Casimir bounds for a Heisenberg magnet on an infinite decorated chain of three sites per cell

Site i has spin sᵢ and spin vector Sᵢ (ħ = 1). H is the sum of h over all shifts of the site numbers by multiples of 3. Enclose the ground-state energy per cell, e₀, for
  (a) h = −S₁·S₂ + 2S₂·S₃ + 3S₂·S₄ + 2S₂·S₆ + 3S₃·S₄, with all spins 1/2
  (b) h = S₁·S₂ + 4S₂·S₃ + 5S₂·S₄ + S₂·S₆ + S₃·S₄, with spin 1/2 on sites 1 and 3; 3/2 on site 2
  (c) h = 2S₁·S₂ + 5S₂·S₃ + 3S₂·S₄ + 5S₂·S₆ + 2S₃·S₄, with spin 1/2 on sites 1 and 3; 5/2 on site 2

Bounds are rounded outwards (lower ones down, upper ones up). Percentages come from the rounded numbers as printed.

(a) Giving each term its own lowest eigenvalue, e₀ ≥ −31/4. Larger blocks can do better, and the addition of angular momenta solves some of them. Translates of a term count as the same term.

If the spins of two groups of sites add up to p ≥ q, the scalar product of their spin vectors is at least −q(p + 1). Allowing stars (a site with some of its neighbours), write h as the sum of the left sides in
  −S₁·S₂ ≥ −1/4
  2S₄·(S₂ + S₃) ≥ −2·(1/2)·2 = −2
  S₂·(S₃ + S₄ + S₆) ≥ −(1/2)·(5/2) = −5/4
  S₆·(S₂ + S₅ + S₇) ≥ −5/4
The shared terms add up: 2 + 1 = 3 for S₂·S₄, S₃·S₄; 1 + 1 = 2 for S₂·S₃, S₂·S₆. So e₀ ≥ −19/4 = −4.75.

Over all pairs of a group with total spin S, Σ Sᵢ·Sⱼ = [S(S+1) − Σ sᵢ(sᵢ+1)]/2. Allowing fully connected groups, write h as the sum of the left sides in
  −S₁·S₂ ≥ −1/4
  S₂·(S₄ + S₆) ≥ −(1/2)·2 = −1
  S₆·(S₂ + S₇) ≥ −1
  2[S₂·S₃ + S₂·S₄ + S₃·S₄] ≥ 2(3/4 − 3·(3/4))/2 = −3/2
Here 1 + 2 = 3 for S₂·S₄, S₃·S₄; 1 + 1 = 2 for S₂·S₆. So e₀ ≥ −15/4 = −3.75. Allowing bipartite blocks (two groups with every bond between them) gains nothing.

For an upper bound, take the state, repeated every six sites, with
  the singlets S₂·S₄ = S₅·S₉ = S₆·S₇ = −3/4
A bond between separate factors of the state gives ⟨Sᵢᶻ⟩⟨Sⱼᶻ⟩. Two cells give e₀ ≤ [3·(−3/4) + 2·(−3/4) + 3·(−3/4)]/2 = −3.

Hence −3.75 ≤ e₀ ≤ −3, a gap of 25% of the trial energy's depth below the spectrum's mean (at 0). A ring of 12 sites gives −3.354 (uncertified).

(b) Term by term, e₀ ≥ −29/2.

Allowing stars, write h as the sum of the left sides in
  S₄·S₂ ≥ −5/4
  S₄·(S₂ + S₅) ≥ −(1/2)·4 = −2
  3S₂·(S₃ + S₄) ≥ −3·1·(5/2) = −15/2
  S₆·(S₂ + S₅ + S₇) ≥ −(1/2)·(9/2) = −9/4
Here 1 + 1 + 3 = 5 for S₂·S₄; 3 + 1 = 4 for S₂·S₃. So e₀ ≥ −13.

Allowing fully connected groups, write h as the sum of the left sides in
  S₄·S₂ ≥ −5/4
  S₄·(S₂ + S₅) ≥ −2
  2S₂·(S₃ + S₄) ≥ −2·1·(5/2) = −5
  S₆·(S₂ + S₅) ≥ −2
  S₂·S₃ + S₂·S₄ + S₃·S₄ ≥ (3/4 − 15/4 − 2·(3/4))/2 = −9/4
Here 1 + 1 + 2 + 1 = 5 for S₂·S₄; 2 + 1 + 1 = 4 for S₂·S₃. So e₀ ≥ −25/2 = −12.5. Allowing bipartite blocks gains nothing.

For an upper bound, take the state, repeated every three sites, with
  S₃ + S₄ (spin 1) and S₂ coupled to spin 1/2 up, with scalar product −5/2 and ⟨S₂ᶻ⟩ = 5/6, ⟨S₃ᶻ⟩ = ⟨S₄ᶻ⟩ = −1/6
In a group of sites at its largest spin p, Sᵢ acts as sᵢ/p times the group's spin, and an inner bond gives sᵢsⱼ. The moments follow from a rule: if spins p and q are coupled to total spin S with Sᶻ = S, the first has the mean z component [S(S+1) + p(p+1) − q(q+1)]/(2S + 2). This gives ⟨h⟩ = (−1/6)·(5/6) + 4·(−5/4) + 5·(−5/4) + (5/6)·(−1/6) + 1/4 = −203/18 ≤ −11.2777.

Hence −12.5 ≤ e₀ ≤ −11.2777, a gap of 11% of the trial energy's depth below the spectrum's mean (at 0). A ring of 9 sites gives −11.663.

(c) Term by term, e₀ ≥ −111/4.

Allowing stars, write h as the sum of the left sides in
  S₄·S₂ ≥ −(1/2)·(7/2) = −7/4
  2S₄·(S₂ + S₅) ≥ −2·(1/2)·6 = −6
  3S₆·(S₂ + S₅) ≥ −3·(1/2)·6 = −9
  2S₆·(S₂ + S₅ + S₇) ≥ −2·(1/2)·(13/2) = −13/2
Here 1 + 2 = 3 for S₂·S₄; 3 + 2 = 5 for S₂·S₆, S₂·S₃. So e₀ ≥ −93/4 = −23.25. Allowing fully connected groups gains nothing. Allowing bipartite blocks gains nothing.

For an upper bound, take the state, repeated every six sites, with
  S₇ + S₉ (spin 1) and S₅ + S₈ (spin 5) coupled to spin 4 up, with scalar product −6 and ⟨S₅ᶻ⟩ = ⟨S₈ᶻ⟩ = 12/5, ⟨S₇ᶻ⟩ = ⟨S₉ᶻ⟩ = −2/5
  S₄ᶻ = S₆ᶻ = −1/2
Two cells give e₀ ≤ [2·(−3/2) + 5·(−3/2) + 3·(12/5)·(−1/2) + 5·(12/5)·(−1/2) + 2·(−2/5)·(−1/2) + 2·(−1/2)·(12/5) + 5·(12/5)·(−1/2) + 3·(−3/2) + 5·(−3/2) + 2·(−1/2)·(−2/5)]/2 = −19.85.

Hence −23.25 ≤ e₀ ≤ −19.85, a gap of 17% of the trial energy's depth below the spectrum's mean (at 0). A ring of 9 sites gives −21.827.